Casimir bounds for Fe₅Cr₄ as a 9-site fragment of the face-centred cubic lattice

Sites 1, 3, 4, 5, 7 are Fe³⁺ (s = 5/2); sites 2, 6, 8, 9 are Cr³⁺ (s = 3/2). H = Σ J Sᵢ·Sⱼ over 14 bonds (model values, cm⁻¹):
J = 60 on 1–3, 1–4, 1–5, 3–4, 3–7, 4–5, 4–7, 5–7
J = 10 on 2–5, 5–6, 7–8, 7–9
J = 4 on 2–6, 8–9
Bound E₀, the lowest of its 1,990,656 energies, by splitting H into solvable pieces.

Bounds are rounded outwards (lower ones down, upper ones up). Gaps, the slack and its shares come from the printed numbers.

If H is a sum of pieces, E₀ is at least the sum of their lowest eigenvalues. S(A) sums the spins on the sites A, so S(A)² = Σ s(s+1) + 2Σ Sᵢ·Sⱼ. Two such spins of sizes a and b, coupled to c (written a ⊗ b → c), have S(A)·S(B) = [c(c+1) − a(a+1) − b(b+1)]/2. Images are under the 8 symmetries generated by (8 9), (2 6) and (1 3)(2 8)(5 7)(6 9).

Minimizing each bond, E₀ ≥ −8×60×(5/2)×(5/2 + 1) − 4×10×(3/2)×(5/2 + 1) − 2×4×(3/2)×(3/2 + 1) = −4440. That would need S₅·S(1,2,4,6,7) = −3×8.75 − 2×5.25 = −36.75, below its minimum −28.75.

A star is a site with some of its neighbours. A linear program shares the couplings among stars:
  30 S₄·S(1,3,5,7) ≥ −30×(5/2)×(10 + 1) = −825
  10 S₅·S(1,2,4,7) ≥ −10×(5/2)×(9 + 1) = −250; likewise S₅·S(1,4,6,7), S₇·S(3,4,5,8) and S₇·S(3,4,5,9)
  30 S₁·S(3,4,5) ≥ −30×(5/2)×(15/2 + 1) = −637.5; likewise S₃·S(1,4,7)
  10 S₅·S(1,4,7) ≥ −10×(5/2)×(15/2 + 1) = −212.5; likewise S₇·S(3,4,5)
  4 S₂·S₆ ≥ −4×(3/2)×(3/2 + 1) = −15; likewise S₈·S₉
Pairs in several pieces get their full J: 2×30 = 60 on 1–3, 1–4; 30 + 3×10 = 60 on 1–5, 4–5; 6×10 = 60 on 5–7 (and pairs equivalent by symmetry). So E₀ ≥ −825 − 4×250 − 2×637.5 − 2×212.5 − 2×15 = −3555. No weights do better: ⟨Sᵢ·Sⱼ⟩ = −7.5 on 1–3, 1–5, 3–7, 4–5, 4–7; −6.25 on 1–4, 3–4, 5–7; −3.75 on 2–5, 2–6, 5–6, 7–8, 7–9, 8–9 obeys all such inequalities at this energy. But it makes S(1,4,5)² = 26.25 + 2×(−6.25 − 2×7.5) = −16.25, below its minimum 0.75.

Adding triangles:
  6 S₅·S(1,2,7) ≥ −6×(5/2)×(13/2 + 1) = −112.5; likewise S₅·S(1,6,7), S₇·S(3,5,8) and S₇·S(3,5,9)
  15 S₁·S(3,5) ≥ −15×(5/2)×(5 + 1) = −225; likewise S₃·S(1,7)
  15 S(1,3,4)² ≥ 15×(1/2)×(3/2) = 11.25
  15 S(1,4,5)² ≥ 15×(1/2)×(3/2) = 11.25; likewise S(3,4,7)²
  2 S(2,5,6)² ≥ 2×(1/2)×(3/2) = 1.5; likewise S(7,8,9)²
  15 S(4,5,7)² ≥ 15×(1/2)×(3/2) = 11.25
  3 S₅·S(1,7) ≥ −3×(5/2)×(5 + 1) = −45; likewise S₇·S(3,5)
Pairs in several pieces get their full J: 30 + 2×15 = 60 on 1–3; 2×30 = 60 on 1–4, 4–5; 30 + 15 + 2×6 + 3 = 60 on 1–5; 6 + 4 = 10 on 2–5; 30 + 4×6 + 2×3 = 60 on 5–7 (and pairs equivalent by symmetry). Subtract the squares' s(s+1) terms, 184×8.75 + 8×3.75 = 1640. So E₀ ≥ −4×112.5 − 2×225 + 11.25 + 2×11.25 + 2×1.5 + 11.25 − 2×45 − 1640 = −2582. Bicliques such as S(1,7)·S(3,4,5) gain nothing.

S(A)², S(B)² and S(A)·S(B) commute, so mixed pieces are solvable too, bonded or not:
  10 S₅·S(1,2,4,6,7) + 1.5 S(1,2,4,6,7)² is least at 5/2 ⊗ 15/2 → 5: 10×(−21.25) + 1.5×63.75 = −116.875 [2 images]
  −3 S(2,6)·S(1,4,7) + 0.5 S(2,6)² + 0.8 S(1,4,7)² is least at 3 ⊗ 11/2 → 17/2: −3×16.5 + 0.5×12 + 0.8×35.75 = −14.9 [2 images]
  40.8 S₄·S(1,3,5,7) + 20 S(1,3,5,7)² is least at 5/2 ⊗ 3 → 1/2: 40.8×(−10) + 20×12 = −168
  10 S₁·S(3,4,5) + 2.3 S(3,4,5)² is least at 5/2 ⊗ 9/2 → 2: 10×(−13.75) + 2.3×24.75 = −80.575 [2 images]
  −49.2 S₁·S₇ ≥ −49.2×(5/2)×(5/2) = −307.5; likewise S₃·S₅
Pairs in several pieces get their full J: 3 − 3 = 0 on 1–2, 2–4, 2–7; 40 + 2×10 = 60 on 1–3, 1–5, 5–7; 40.8 + 10 + 4.6 + 3 + 1.6 = 60 on 1–4, 4–5; 40 + 4.6 + 3 + 1.6 − 49.2 = 0 on 1–7; 3 + 1 = 4 on 2–6 (and pairs equivalent by symmetry). Subtract the squares' s(s+1) terms, 107.6×8.75 + 8×3.75 = 971.5. So E₀ ≥ −2×116.875 − 2×14.9 − 168 − 2×80.575 − 2×307.5 − 971.5 = −2179.2.

Any state's mean energy bounds E₀ from above. A collinear state with 3, 5, 8, 9 down frustrates 1–4, 2–6, 4–7, 8–9 and gives −6×375 − 4×37.5 + 2×9 + 2×375 = −1632. In a coupled state Sᵢ acts as gᵢS(A) (projection theorem), with g = 1 at first. Joining A to B adds the energy K times the product S(A)·S(B), where K = Σ J gᵢgⱼ over the bonds between them:
  Align S(1,7) to 5: g = 1/2.
  Align S(3,5) to 5: g = 1/2.
  Align S(8,9) to 3: g = 1/2, inner bonds 4×2.25 = 9.
  S(3,5) with S₄, 5 ⊗ 5/2 → 9/2: product (24.75 − 30 − 8.75)/2 = −7, K = 2×60×(1/2) = 60, energy −420; g scales by (30 − 7)/24.75 = 92/99 and 7/99.
  S₆ with S(8,9), 3/2 ⊗ 3 → 3/2: product (3.75 − 3.75 − 12)/2 = −6, K = 0, energy 0; g scales by (3.75 − 6)/3.75 = −3/5 and 8/5.
  S(3,4,5) with S(6,8,9), 9/2 ⊗ 3/2 → 6: product (42 − 24.75 − 3.75)/2 = 6.75, K = 10×(−3/5)×(46/99) = −92/33, energy −207/11; g scales by (24.75 + 6.75)/42 = 3/4 and 1/4.
  S(1,7) with S(3,4,5,6,8,9), 5 ⊗ 6 → 1: product (2 − 30 − 42)/2 = −35, K = 4×60×(23/66)×(1/2) + 2×60×(7/132)×(1/2) + 2×10×(1/5)×(1/2) = 47, energy −1645; g scales by (30 − 35)/2 = −5/2 and 7/2.
  S(1,3…9) with S₂, 1 ⊗ 3/2 → 1/2: product (0.75 − 2 − 3.75)/2 = −2.5, K = 10×(161/132) + 4×(−21/40) = 1666/165, energy −833/33.
So E₀ ≤ 9 − 420 − 207/11 − 1645 − 833/33 = −69302/33, with S = 1/2.

method | certified E₀ | relative gap to −2135.3
14 bonds | ≥ −4440.0 | 108%
+ 75 stars | ≥ −3555.0 | 66%
+ 6 triangles | ≥ −2582.0 | 21%
+ 7 bicliques | ≥ −2582.0 | 21%
9 pieces as above | ≥ −2179.2 | 2.1%
best mixed pieces found (0.4 s) | ≥ −2178.4 | 2.0%
SDP, ⟨O†O⟩ ≥ 0 for O linear in the spins (13 moments, <0.1 s) | ≥ −2561.7 | 20%
SDP, O quadratic (181 moments, 0.1 s) | ≥ −2148.8 | 0.63%
collinear | ≤ −1632.0 | 24%
coupled | ≤ −2100.0 | 1.7%
matrix-product state (59 multiplets kept, S = 1/2, 2 s) | ≤ −2135.3 | 0

Uncertified ⟨Sᵢ·Sⱼ⟩, averaged over images, in the matrix-product state (coupled state in brackets): −6.27 (−6.10) on 1–3, −2.22 (−2.21) on 1–4, −6.24 (−6.10) on 1–5, −3.48 (−2.98) on 2–5, 2.25 (1.78) on 2–6, −2.08 (−2.21) on 4–5, −6.23 (−6.10) on 5–7. The last split's slack, −2135.3 + 2179.2 = 43.9, divides among its pieces by how far their means in that state (from unrounded correlations) exceed their minima:
piece | mean | minimum | share with images
40.8 S₄·S(1,3,5,7) + 20 S(1,3,5,7)² | −150.7 | −168 | 39%
−3 S(2,6)·S(1,4,7) + 0.5 S(2,6)² + 0.8 S(1,4,7)² | −8.4 | −14.9 | 30%
10 S₅·S(1,2,4,6,7) + 1.5 S(1,2,4,6,7)² | −113.35 | −116.875 | 16%
10 S₁·S(3,4,5) + 2.3 S(3,4,5)² | −78.0 | −80.575 | 12%
−49.2 S₁·S₇ | −306.85 | −307.5 | 3%